A waveguide of width 4 with four bulges

x | 0 | 6 | 7 | 9 | 10 | 11 | 13 | 15 | 16 | 17 | 21 | 27
ceiling | 4 | 8 | 6 | 7 | 5 | 7 | 8 | 4 | 3 | 4 | 0 | −2
floor | 0 | 1 | 0 | 0 | 0 | 1 | 0 | −1 | −2 | −3 | −4 | −6

Two hard walls run straight between these heights, and level beyond them. Bound the eigenvalues λₙ of −∇² below the continuum.

Bounds are rounded outwards (lower ones down, upper ones up), and all levels with the potential V are rounded down. Gaps and percentages come from the printed numbers.

The continuum's edge is π²/16 = 0.6168503. A cross-section of width w costs at least V = π²/w², so the lowest level of −f″ + Vf is a lower bound. Trial states f(x) times the local transverse ground state instead see W = V + (π²(a² + ab + b²)/3 + (a − b)²/4)/w², where a and b are the floor's and ceiling's slopes. So every level of −f″ + Wf is an upper bound (Born–Huang).

x | w | a, b | Ww²
0 to 6 | 4 to 7 | 1/6, 2/3 | 43π²/36 + 1/16 = 11.85
6 to 7 | 7 to 6 | −1, −2 | 10π²/3 + 1/4 = 33.15
7 to 9 | 6 to 7 | 0, 1/2 | 13π²/12 + 1/16 = 10.75
9 to 10 | 7 to 5 | 0, −2 | 7π²/3 + 1 = 24.03
10 to 11 | 5 to 6 | 1, 2 | 10π²/3 + 1/4 = 33.15
11 to 13 | 6 to 8 | −1/2, 1/2 | 13π²/12 + 1/4 = 10.94
13 to 15 | 8 to 5 | −1/2, −2 | 11π²/4 + 9/16 = 27.70
15 to 16 | 5 | −1, −1 | 2π² = 19.74
16 to 17 | 5 to 7 | −1, 1 | 4π²/3 + 1 = 14.16
17 to 21 | 7 to 4 | −1/4, −1 | 23π²/16 + 9/64 = 14.33
21 to 27 | 4 | −1/3, −1/3 | 10π²/9 = 10.97

At the energy edge − κ², the solution that decays on the left starts with f′/f = κ. By Sturm, a level lies lower exactly if f has a node or ends with f′/f < −κ. In unit steps, integrate with each step's least V at κ = 0.62, and with its largest W at κ = 0.33. The integration carries unrounded values.

to x | w there | least V | f′/f | largest W | f′/f
1 | 9/2 | 0.487 | 0.544 | 0.741 | 0.418
2 | 5 | 0.395 | 0.460 | 0.585 | 0.351
3 | 11/2 | 0.326 | 0.381 | 0.474 | 0.233
4 | 6 | 0.274 | 0.307 | 0.392 | 0.091
5 | 13/2 | 0.234 | 0.236 | 0.329 | −0.091
6 | 7 | 0.201 | 0.165 | 0.281 | −0.374
7 | 6 | 0.201 | 0.115 | 0.921 | −0.015
8 | 13/2 | 0.234 | 0.104 | 0.299 | −0.244
9 | 7 | 0.201 | 0.066 | 0.255 | −0.711
10 | 5 | 0.201 | 0.032 | 0.961 | −0.833
11 | 6 | 0.274 | 0.071 | 1.326 | −0.540
12 | 7 | 0.201 | 0.037 | 0.304 | −1.809
13 | 8 | 0.154 | −0.042 | 0.223 | node
14 | 13/2 | 0.154 | −0.128 | 0.656 | –
15 | 5 | 0.234 | −0.145 | 1.108 | –
16 | 5 | 0.395 | 0.011 | 0.790 | –
17 | 7 | 0.201 | −0.020 | 0.566 | –
18 | 25/4 | 0.201 | −0.053 | 0.367 | –
19 | 11/2 | 0.253 | −0.035 | 0.474 | –
20 | 19/4 | 0.326 | 0.058 | 0.635 | –
21 | 4 | 0.437 | 0.237 | 0.896 | –
22 | 4 | 0.617 | 0.478 | 0.685 | –
23 | 4 | 0.617 | 0.575 | 0.685 | –
24 | 4 | 0.617 | 0.607 | 0.685 | –
25 | 4 | 0.617 | 0.616 | 0.685 | –
26 | 4 | 0.617 | 0.619 | 0.685 | –
27 | 4 | 0.617 | 0.620 | 0.685 | –

The first ends above −0.62 with no node, so no level is below 0.2324. The second has a node, so λ₁ ≤ 0.5080. These and finer steps give these levels, where with V only the first is a bound:

step | levels with V | with W
1 | 0.2394, 0.3173, 0.4151, 0.5335 | 0.5064
1/4 | 0.2656, 0.3401, 0.4416, 0.5570 | 0.4673, 0.5591
1/32 | 0.2741, 0.3476, 0.4505, 0.5644 | 0.4567, 0.5419, 0.60792

Cutting off a lead 1.5 widths down with a Robin wall of coefficient κ leaves a tail that costs at least its threshold minus κ². So λₙ is at least the smaller of that and the cut region's n-th level, which finite elements bound by Lehmann–Goerisch. The same functions, with tails that decay at the rate κ, give upper bounds. Binding is the edge minus the upper bound.

n | κ | lower | upper | binding/edge | gap/binding
1 | 0.514 | 0.352512 | 0.352521 | 42.9% | 0.0034%
2 | 0.3952 | 0.460533 | 0.460551 | 25.3% | 0.012%
3 | 0.2889 | 0.533323 | 0.533338 | 13.5% | 0.018%
4 | 0.008517 | 0.6167733 | 0.6167774 | 0.012% | 5.6%

Neumann cuts at x = 0 and 27 leave level 5 at or above 0.7042, so exactly four levels lie below the edge. Of the binding energies of the first three, in steps of 1/32, V gives 130%, 172% and 199%, and W gives 61%, 48% and 11%.